Bose–Hubbard model on the body-centred tetragonal lattice at filling 1

Each site of the infinite body-centred tetragonal lattice (square layers, each site above the centre of a square) holds any number of bosons, n = b†b. A site has 4 in-plane bonds and 8 interlayer bonds.
H = −Σ_in-plane K_ij − 2 Σ_interlayer K_ij + Σ u_i, with K_ij = b_i†b_j + h.c. and u = 20n(n − 1).
Bound e, the lowest energy per site at mean density ⟨n⟩ = 1.

Bounds and percentage ranges are rounded outwards (lower ends down, upper ends up). Gaps and other percentages come from the printed numbers.

Anderson's bound writes H as a sum of overlapping cluster Hamiltonians h, each at least its lowest level. Single bonds need no chemical potential here. Each h conserves N = Σ n, so small N can be diagonalized (levels at or near the minimum are rounded down, to certified floors). For the tail of large N, h is bounded by a sum of one-site floors, since ±K_ij ≤ n_i + n_j.
An in-plane bond has h = −K₁₂ + 0.05(u₁ + u₂). On |1, 1⟩, |2, 0⟩ (symmetrized) it is [0, −2; −2, 2]. For N = 0…2 the lowest levels are 0, −1, −1.2361. For whole n the floor is n² − 2n ≥ n − 2 on each end, so h ≥ N − 4, which is at least −1 from N = 3 on.
An interlayer bond has 2 times the h of an in-plane bond.
So e ≥ 2 × (−1.2361) + 4 × (−2.4722) ≥ −12.361.

For the star of bonds around a site, let h be 0.33u − 0.72n at the centre, plus the mean of 0.17u − 0.92n − 2K over its 4 in-plane neighbours, plus the mean of 0.5u − 2.31n − 8K over its 8 interlayer neighbours. For N = 0…15 the lowest levels are 0, −3.509, −5.539, −7.134, −8.448, −9.543, −10.453, −11.201, −11.8, −12.258, −12.574, −12.7401, −12.7407, −12.555, −12.165, −11.568, and none is below −10.772 from there to N = 23. For whole n the floor is 6.6n² − 17.32n ≥ 2n − 12.72 on the centre, 0.85n² − 1.58n ≥ 2n − 3.76 on each of 4 tips and 1.25n² − 2.53875n ≥ 2n − 4.0775 on each of 8 tips, so h ≥ 2N − 60.38, which is at least −12.38 from N = 24 on. The stars add up to H with u replaced by u − 3.95n, so e ≥ 3.95 − 12.7407 ≥ −8.791.

Trial states bound e from above. The best Gutzwiller product of one-site states that was found has probabilities P(0), P(1), … ≈ 0.197, 0.618, 0.174, 0.011, <0.001, … with |⟨b⟩| = 0.89. From its unrounded amplitudes, on-site energy 8.365 and hopping −15.923 give e ≤ −7.558. Products of clusters of 2 sites, holding 1/8 of the interlayer bonds, give −7.575. Those of 3 sites, holding 1/6 of the in-plane bonds and 1/6 of the interlayer bonds, give −7.585. Those of 4 sites, holding 1/4 of the in-plane bonds and 1/4 of the interlayer bonds, give −7.601.

In the table, a cluster's bonds first have equal weights within a class, each with its share of its ends. Then each u, n and bond gets its own weight. The chemical potential is optimized for every entry. Sectors up to the listed N are certified one by one, on symmetric states, which hold the lowest level by Perron–Frobenius. A 4-clique is four mutually bonded sites. An asterisk means that the tail's floor is reached, so a higher N could do better. The stars worked out above go to a higher N than their row, and prove more. Gaps from the reweighted bounds to −7.601 are relative to T = 15.9, the size of the hopping energy in the cluster product.
clusters | sites | N ≤ | states in the largest sector | e ≥ (equal) | e ≥ (reweighted) | gap | seconds
bonds | 2, 2 | 24 | 13 | −12.361 | −12.361 | 30% | 0.2
triangles | 3 | 6 | 16 | −10.603 | −10.584 | 19% | 0.07
4-cliques | 4 | 8 | 29 | −9.790 | −9.790 | 14% | 0.04
stars | 13 | 22 | 85558 | −10.210* | −8.799* | 7.5% | 71

For the stars, leaving the weights of n or of u unoptimized gives −8.839 or −9.391. With all weights free, also making equivalent sites agree on every P(n) up to n = 4 gives −8.642. Thus −8.642 ≤ e ≤ −7.601, and the Gutzwiller bound is too high by 0.27% to 6.9% of T.

With the hopping scaled by s, using reweighted 4-cliques:
s | e ≥ | Gutzwiller e ≤ | its largest |⟨b⟩|
1/4 | −0.553 | 0.000 | 0
1/2 | −2.540 | −0.827 | 0.67
3/4 | −5.816 | −3.798 | 0.83
5/4 | −14.108 | −11.685 | 0.92
3/2 | −18.615 | −16.025 | 0.94
2 | −27.936 | −25.074 | 0.96
As e is concave in s, the true hopping energy at s = 1 is at least (−27.936 + 7.601)/1 = −20.335 and at most (−7.601 + 2.54)/0.5 = −10.122.